Saturation field of competing exchange on the triangle-decorated hyperoctagon lattice, J = (0.6, −1)

Spins 1/2 sit on the infinite hyperoctagon lattice with an extra site joined to both ends of every bond. Its 3D cell has ten sites (A1 to A4, B1 to B6), and A3(0,1,0) is A3 shifted by (0,1,0) cells. Each cell's 18 bonds form two symmetry classes:
class 1, J₁ = 0.6: A1–A2, A1–A3(0,1,0), A1–A4(0,0,−1), A2–A3, A2–A4, A3–A4(1,0,0) (original bonds, making a connected net)
class 2, J₂ = −1: A1–B1, A1–B2(0,1,0), A1–B4(0,0,−1), A2–B1, A2–B3, A2–B6, A3–B2, A3–B3, A3–B5, A4–B4, A4–B5(−1,0,0), A4–B6 (making a connected net)
H = Σ J Sᵢ·Sⱼ − h Σ Sᶻᵢ counts each bond once, with ħ = 1. Bound h*, the least h at which the fully polarized state is a ground state.

Bounds are rounded outwards (lower ones down, upper ones up), and a tiny safety margin can shift even round values. Gaps come from the printed bounds.

Let p₁, p₂ average the singlet projector Π = 1/4 − S·S by class, and n average ν = 1/2 − Sᶻ. A cell's energy exceeds the polarized state's by −3.6 p₁ + 12p₂ + 10hn. Since 0 ≤ Πᵢⱼ ≤ νᵢ + νⱼ, and the antiferromagnetic couplings sum to 1.8 at A1 and 0 at B1, h* ≤ 1.8.

Give a magnon, or one flipped spin, the amplitudes u = 1, −1, 1, 1, 0, 0, 0, 0, 0, 0 on A1, A2, A3, A4, B1, B2, B3, B4, B5, B6, changing sign with each step along the first, second or third axis. A bond's Π is then (Δu)²/2, and by class Σ(Δu)² is 6 × 2² = 24 and 12 × 1² = 12. So h* ≥ (0.6 × 24 − 12)/(2 × 4) = 3/10 = 0.3.

A search for compact bound states of two, three or four magnons found none that beats one magnon.

Spread the coefficients of −3.6 p₁ + 12p₂ + 10hn over a cluster to make an operator W, perhaps with added terms whose weights cancel over equivalent places. If W ≥ 0, then summing its symmetry copies shows that no state lies below the polarized one, so h* ≤ h. Here is one of 5 clusters tried with tuned weights, the best trade-off of bound and simplicity in its size range:
I, B1 with its two neighbours: B1, A1, A2
The table has the best h at which a search by Newton's method certified each, to 0.001, with the number of free weights in brackets.
cluster | sites | equal weights | tuned weights | added pair terms | gap relative to 0.300 | seconds
I | 3 | 0.301 | none free | none free | 0.33% | <0.1

At h = 0.31, number the sites of I from 1 to 3 and share out these weights evenly:
Π, class 1, total −3.6: −3.6 over 2–3
Π, class 2, total 12: 12 over 1–2, 1–3
ν, A sites, total 1.24: 1.24 over 2, 3
ν, B sites, total 1.86: 1.86 over 1
With 1 to 3 flipped spins, W's lowest levels are 0.020, 1.9, 3.1. Interval Cholesky factorization proves W ≥ 0.019 outside the polarized state, where it vanishes, so h* ≤ 0.31. The table's 0.301 comes from a separate certificate at that h, with equal weights.

The best upper bound is the table's entry for I with equal weights, whose certificate isn't printed. So 0.300 ≤ h* ≤ 0.301. The two sides are only 0.001 apart.